Uncertainty principles compared for a Coulomb-plus-linear potential in three dimensions

(a) A particle in three dimensions has H = −∇² + V with V = r/4 + 2/r (ħ²/2m = 1). E₀ is its lowest energy. Find which inequalities for the kinetic energy T bound E₀, and how well.
(b) E₀ is its lowest energy with angular momentum ℓ = 1. The rest is as in (a).
(c) E₀ is its lowest energy with angular momentum ℓ = 3. The rest is as in (a).

Bounds are rounded outwards (lower ones down, upper ones up). Gaps and percentages come from the rounded numbers as printed.

(a) The ground state has no node, so work among radial states. Here ∇²ψ = ψ″ + 2ψ′/r, with weight r².

The radial field r^q has divergence (q + 2)r^(q − 1), so Cauchy–Schwarz gives 4T⟨r^(2q)⟩ ≥ (q + 2)²⟨r^(q − 1)⟩². The power means ⟨r^k⟩^(1/k) grow with k.

Hardy, q = −1. T ≥ (1/4)⟨1/r²⟩, so H ≥ U = r/4 + 2/r + 1/(4r²), and
  r²(U − 36/25) = r³/4 − 36r²/25 + 2r + 1/4 = (1/4)r(r − 35/12)² + (11/600)(r − 1825/528)² + 18839/608256 ≥ 0
gives E₀ ≥ 36/25 = 1.44.

Coulomb, q = 0. With s = 1/⟨1/r⟩, T ≥ 1/s², while ⟨r⟩ ≥ s and ⟨1/r⟩ = 1/s. So ⟨H⟩ ≥ F = s/4 + 2/s + 1/s², and
  s²(F − 38/25) = s³/4 − 38s²/25 + 2s + 1 = (1/4)s(s − 16/5)² + (2/25)(s − 7/2)² + 1/50 ≥ 0
gives E₀ ≥ 38/25 = 1.52.

Intermediate, q = 1/2. With s = ⟨r⟩, ⟨1/√r⟩² ≥ 1/s and T ≥ 25/(16s²), while ⟨r⟩ = s and ⟨1/r⟩ ≥ 1/s. So ⟨H⟩ ≥ F = s/4 + 2/s + 25/(16s²), and
  s²(F − 1067/680) = s³/4 − 1067s²/680 + 2s + 25/16 = (s − 17/5)²(s/4 + 89/680) + 99/2000 ≥ 0
gives E₀ ≥ 1067/680 > 1.569.

Heisenberg, q = 1. With s = √⟨r²⟩, T ≥ 9/(4s²). But ⟨r⟩ ≤ s points the wrong way for r/4, so the minimum of s/4 + 2/s + 9/(4s²), about 1.629, is not shown to be a bound.

Upper bound. The mean energy of any trial state is at least E₀. The state ψ = e^(−a²r²/2) has ⟨rⁿ⁺²⟩/⟨rⁿ⟩ = (n + 3)/(2a²) and ⟨r⟩ = 2/(√π·a), and kinetic energy 3a²/2. So ⟨H⟩ = 3a²/2 + 1/(2√π·a) + 4a/√π, which has a minimum near a = 0.299, and a = 1/3 gives E₀ ≤ 1/6 + 3/(2√π) + 4/(3√π) = 1/6 + 17/(6√π) < 1.766.

A more flexible state does better. Take ψ = (1 + r)φ with φ = r^(3/2) e^(−r), so that ψ′/φ = −r + 3/2 + 3/(2r). Averaging over the normalized φ², ⟨rⁿ⁺¹⟩/⟨rⁿ⟩ = (n + 6)/2, so ⟨1/r²⟩ = 1/5, ⟨1/r⟩ = 2/5, ⟨r⟩ = 3, ⟨r²⟩ = 21/2 and ⟨r³⟩ = 42. Then
  norm = ⟨r² + 2r + 1⟩ = 21/2 + 6 + 1 = 35/2
  kinetic = ⟨r² − 3r − 3/4 + 9/(2r) + 9/(4r²)⟩ = 21/2 − 9 − 3/4 + 9/5 + 9/20 = 3
  potential = ⟨r³/4 + r²/2 + 9r/4 + 4 + 2/r⟩ = 21/2 + 21/4 + 27/4 + 4 + 4/5 = 273/10
and E₀ ≤ (3 + 273/10)/(35/2) = 303/175 < 1.732.

So 1.569 ≤ E₀ ≤ 1.732, a gap of 53% of the zero-point energy (0.308). Numerically (uncertified) E₀ ≈ 1.7218. On the same scale the lower bounds 1.440, 1.520 and 1.569 miss it by 91%, 66% and 50%, and the upper bounds 1.766 and 1.732 by 14% and 3.3%.

(b) Writing ψ = rYf(r), with Y a spherical harmonic, makes f a radial function in 5 dimensions, with ∇²f = f″ + 4f′/r and weight r⁴.

The radial field r^q has divergence (q + 4)r^(q − 1), so Cauchy–Schwarz gives 4T⟨r^(2q)⟩ ≥ (q + 4)²⟨r^(q − 1)⟩².

Hardy, q = −1. T ≥ (9/4)⟨1/r²⟩, so H ≥ U = r/4 + 2/r + 9/(4r²), and
  r²(U − 13/8) = r³/4 − 13r²/8 + 2r + 9/4 = (r − 18/5)²(r/4 + 25/144) + r²/720 + r/100 ≥ 0
gives E₀ ≥ 13/8 = 1.625.

Coulomb, q = 0. With s = 1/⟨1/r⟩, T ≥ 4/s², while ⟨r⟩ ≥ s and ⟨1/r⟩ = 1/s. So ⟨H⟩ ≥ F = s/4 + 2/s + 4/s², and
  s²(F − 7/4) = s³/4 − 7s²/4 + 2s + 4 = (s − 4)²(s/4 + 1/4) ≥ 0
gives E₀ ≥ 7/4 = 1.75.

Intermediate, q = 1/2. With s = ⟨r⟩, ⟨1/√r⟩² ≥ 1/s and T ≥ 81/(16s²), while ⟨r⟩ = s and ⟨1/r⟩ ≥ 1/s. So ⟨H⟩ ≥ F = s/4 + 2/s + 81/(16s²), and
  s²(F − 1523/840) = s³/4 − 1523s²/840 + 2s + 81/16 = (s − 21/5)²(s/4 + 241/840) + 3/2000 ≥ 0
gives E₀ ≥ 1523/840 > 1.813.

Heisenberg, q = 1. With s = √⟨r²⟩, T ≥ 25/(4s²). But ⟨r⟩ ≤ s points the wrong way for r/4, so the minimum of s/4 + 2/s + 25/(4s²), about 1.877, is not shown to be a bound.

Upper bound. The state f = e^(−a²r²/2) has ⟨rⁿ⁺²⟩/⟨rⁿ⟩ = (n + 5)/(2a²) and ⟨r⟩ = 8/(3√π·a), and kinetic energy 5a²/2. So ⟨H⟩ = 5a²/2 + 2/(3√π·a) + 8a/(3√π), which has a minimum near a = 0.342, and a = 1/3 gives E₀ ≤ 5/18 + 2/√π + 8/(9√π) = 5/18 + 26/(9√π) < 1.908.

So 1.813 ≤ E₀ ≤ 1.908, a gap of 19% of the height above the bottom of the well (0.490). Numerically (uncertified) E₀ ≈ 1.9039. On the same scale the lower bounds 1.625, 1.750 and 1.813 miss it by 57%, 31% and 19%, and the upper by 0.84%.

(c) Writing ψ = r³Yf(r), with Y a spherical harmonic, makes f a radial function in 9 dimensions, with ∇²f = f″ + 8f′/r and weight r⁸.

The radial field r^q has divergence (q + 8)r^(q − 1), so Cauchy–Schwarz gives 4T⟨r^(2q)⟩ ≥ (q + 8)²⟨r^(q − 1)⟩².

Hardy, q = −1. T ≥ (49/4)⟨1/r²⟩, so H ≥ U = r/4 + 2/r + 49/(4r²), and
  r²(U − 171/80) = r³/4 − 171r²/80 + 2r + 49/4 = (r − 26/5)²(r/4 + 49/160) + (5/32)(r − 126/25)² ≥ 0
gives E₀ ≥ 171/80 = 2.1375.

Coulomb, q = 0. With s = 1/⟨1/r⟩, T ≥ 16/s², while ⟨r⟩ ≥ s and ⟨1/r⟩ = 1/s. So ⟨H⟩ ≥ F = s/4 + 2/s + 16/s², and
  s²(F − 34/15) = s³/4 − 34s²/15 + 2s + 16 = (s − 28/5)²(s/4 + 13/40) + (5/24)(s − 132/25)² ≥ 0
gives E₀ ≥ 34/15 > 2.26666.

Intermediate, q = 1/2. With s = ⟨r⟩, ⟨1/√r⟩² ≥ 1/s and T ≥ 289/(16s²), while ⟨r⟩ = s and ⟨1/r⟩ ≥ 1/s. So ⟨H⟩ ≥ F = s/4 + 2/s + 289/(16s²), and
  s²(F − 1715/736) = s³/4 − 1715s²/736 + 2s + 289/16 = (s − 23/4)²(s/4 + 401/736) + 25/512 ≥ 0
gives E₀ ≥ 1715/736 > 2.33016.

Heisenberg, q = 1. With s = √⟨r²⟩, T ≥ 81/(4s²). But ⟨r⟩ ≤ s points the wrong way for r/4, so the minimum of s/4 + 2/s + 81/(4s²), about 2.396, is not shown to be a bound. Numerically it lies above E₀.

Upper bound. The state f = e^(−a²r²/2) has ⟨rⁿ⁺²⟩/⟨rⁿ⟩ = (n + 9)/(2a²) and ⟨r⟩ = 128/(35√π·a), and kinetic energy 9a²/2. So ⟨H⟩ = 9a²/2 + 32/(35√π·a) + 64a/(35√π), which has a minimum near a = 0.351, and a = 7/20 gives E₀ ≤ 441/800 + 128/(49√π) + 16/(25√π) < 2.38614.

So 2.33016 ≤ E₀ ≤ 2.38614, a gap of 5.8% of the height above the bottom of the well (0.972). Numerically (uncertified) E₀ ≈ 2.385854. On the same scale the lower bounds 2.13750, 2.26666 and 2.33016 miss it by 26%, 12% and 5.7%, and the upper by 0.029%.